Is the ground state in a magnetic field rotationally symmetric?

(a) A particle in the plane has H = −∇² − BL + B²r²/4 + v, with L its angular momentum, B = 2 and v = r⁴ + 1/r². Let E(m) be its lowest energy with L = m. Without a field the ground state has m = 0. Prove or refute that it still has.
(b) As in (a), with B = 6.
(c) As in (a), with B = 10.

Bounds are rounded outwards (lower ones down, upper ones up). Differences and percentages come from the rounded numbers as printed.

(a) For ψ = rᵐe^(imθ)f(r) with m ≥ 0, f is a radial function in 2m + 2 dimensions with V = v + B²r²/4 − mB, and E(−m) = E(m) + 2mB.

For m = 1, V = r⁴ + r² − 2 + 1/r². Take f = φ = √r·e^(−r²), so that f′/φ = 1/(2r) − 2r. Averaging over the normalized φ², ⟨rⁿ⁺²⟩/⟨rⁿ⟩ = (n + 5)/4, so ⟨1/r²⟩ = 4/3, ⟨r²⟩ = 5/4 and ⟨r⁴⟩ = 35/16. Then
  kinetic = ⟨4r² − 2 + 1/(4r²)⟩ = 5 − 2 + 1/3 = 10/3
  potential = ⟨r⁴ + r² − 2 + 1/r²⟩ = 35/16 + 5/4 − 2 + 4/3 = 133/48
and E(1) ≤ 10/3 + 133/48 = 293/48 < 6.11.

For m = 0, V = r⁴ + r² + 1/r². For real W(r), integrating ‖ψ′ + Wψ‖² by parts gives H = A†A + U, with A = d/dr + W and U = V + div W − W², where div W = W′ + W/r (it is enough to treat ψ that vanish near r = 0). As A†A ≥ 0, E(0) ≥ inf U, and a number lies under U if the difference can be written with no negative term. With W = kr² + br + a/r, U = (1 − k²)r⁴ − 2bkr³ + (1 − b²)r² + (3k − 2ak)r + 2b − 2ab + (1 − a²)/r², and inf U is largest near a = −0.952, b = 1.27 and k = 0.545. For W = 3r²/5 + 6r/5 − 23/(25r),
  div W = 9r/5 + 12/5 and W² = 9r⁴/25 + 36r³/25 + 36r²/25 − 138r/125 − 276/125 + 529/(625r²)
  U = 16r⁴/25 − 36r³/25 − 11r²/25 + 363r/125 + 576/125 + 96/(625r²)
  r²(U − 51/8) = 16r⁶/25 − 36r⁵/25 − 11r⁴/25 + 363r³/125 − 1767r²/1000 + 96/625 = (r − 3/5)²[r(r − 4/3)²(16r/25 + 388/375) + (271/1875)(r − 5/3)² + 1361r/84375 + 7883/675000] + 387r/312500 + 3039/625000 ≥ 0
so E(0) ≥ 51/8 > 6.37.

So the claim is false. Uncertified, the levels for m = 0 to 3 are 6.463, 6.045, 7.370 and 9.380. The proved E(0) − E(1) ≥ 6.37 − 6.11 = 0.26 is 62% of the numerical difference.

(b) For m = 2, V = r⁴ + 9r² − 12 + 1/r². Take f = φ = e^(−3r²/2), so that f′/φ = −3r. Averaging over the normalized φ², ⟨rⁿ⁺²⟩/⟨rⁿ⟩ = (n + 6)/6, so ⟨1/r²⟩ = 3/2, ⟨r²⟩ = 1 and ⟨r⁴⟩ = 4/3. Then
  kinetic = ⟨9r²⟩ = 9
  potential = ⟨r⁴ + 9r² − 12 + 1/r²⟩ = 4/3 + 9 − 12 + 3/2 = −1/6
and E(2) ≤ 9 − 1/6 = 53/6 < 8.84.

For m = 0, V = r⁴ + 9r² + 1/r². With W = br + a/r, U = r⁴ + (9 − b²)r² + 2b − 2ab + (1 − a²)/r², and inf U is largest near a = −1.00 and b = 3.20. For W = 13r/4 − 1/r,
  div W = 13/2 and W² = 169r²/16 − 13/2 + 1/r²
  U = r⁴ − 25r²/16 + 13
  U − 99/8 = r⁴ − 25r²/16 + 5/8 = (r² − 25/32)² + 15/1024 ≥ 0
so E(0) ≥ 99/8 > 12.37.

So the claim is false. Uncertified, the levels for m = 0 to 4 are 12.602, 9.303, 8.747, 9.013 and 9.651. The proved E(0) − E(2) ≥ 12.37 − 8.84 = 3.53 is 92% of the numerical difference.

(c) For m = 4, V = r⁴ + 25r² − 40 + 1/r². Take f = φ = e^(−5r²/2), so that f′/φ = −5r. Averaging over the normalized φ², ⟨rⁿ⁺²⟩/⟨rⁿ⟩ = (n + 10)/10, so ⟨1/r²⟩ = 5/4, ⟨r²⟩ = 1 and ⟨r⁴⟩ = 6/5. Then
  kinetic = ⟨25r²⟩ = 25
  potential = ⟨r⁴ + 25r² − 40 + 1/r²⟩ = 6/5 + 25 − 40 + 5/4 = −251/20
and E(4) ≤ 25 − 251/20 = 249/20 = 12.45.

For m = 0, V = r⁴ + 25r² + 1/r². With W = ar, U = r⁴ + (25 − a²)r² + 2a + 1/r², and inf U is largest near a = 3.57. For W = 4r,
  div W = 8 and W² = 16r²
  U = r⁴ + 9r² + 8 + 1/r²
  r²(U − 14) = r⁶ + 9r⁴ − 6r² + 1 = 9(r² − 1/3)² + r⁶ ≥ 0
so E(0) ≥ 14.

So the claim is false. Uncertified, the levels for m = 0 to 5 are 20.234, 14.463, 12.891, 12.448, 12.428 and 12.631. The proved E(0) − E(4) ≥ 14 − 12.45 = 1.55 is 20% of the numerical difference.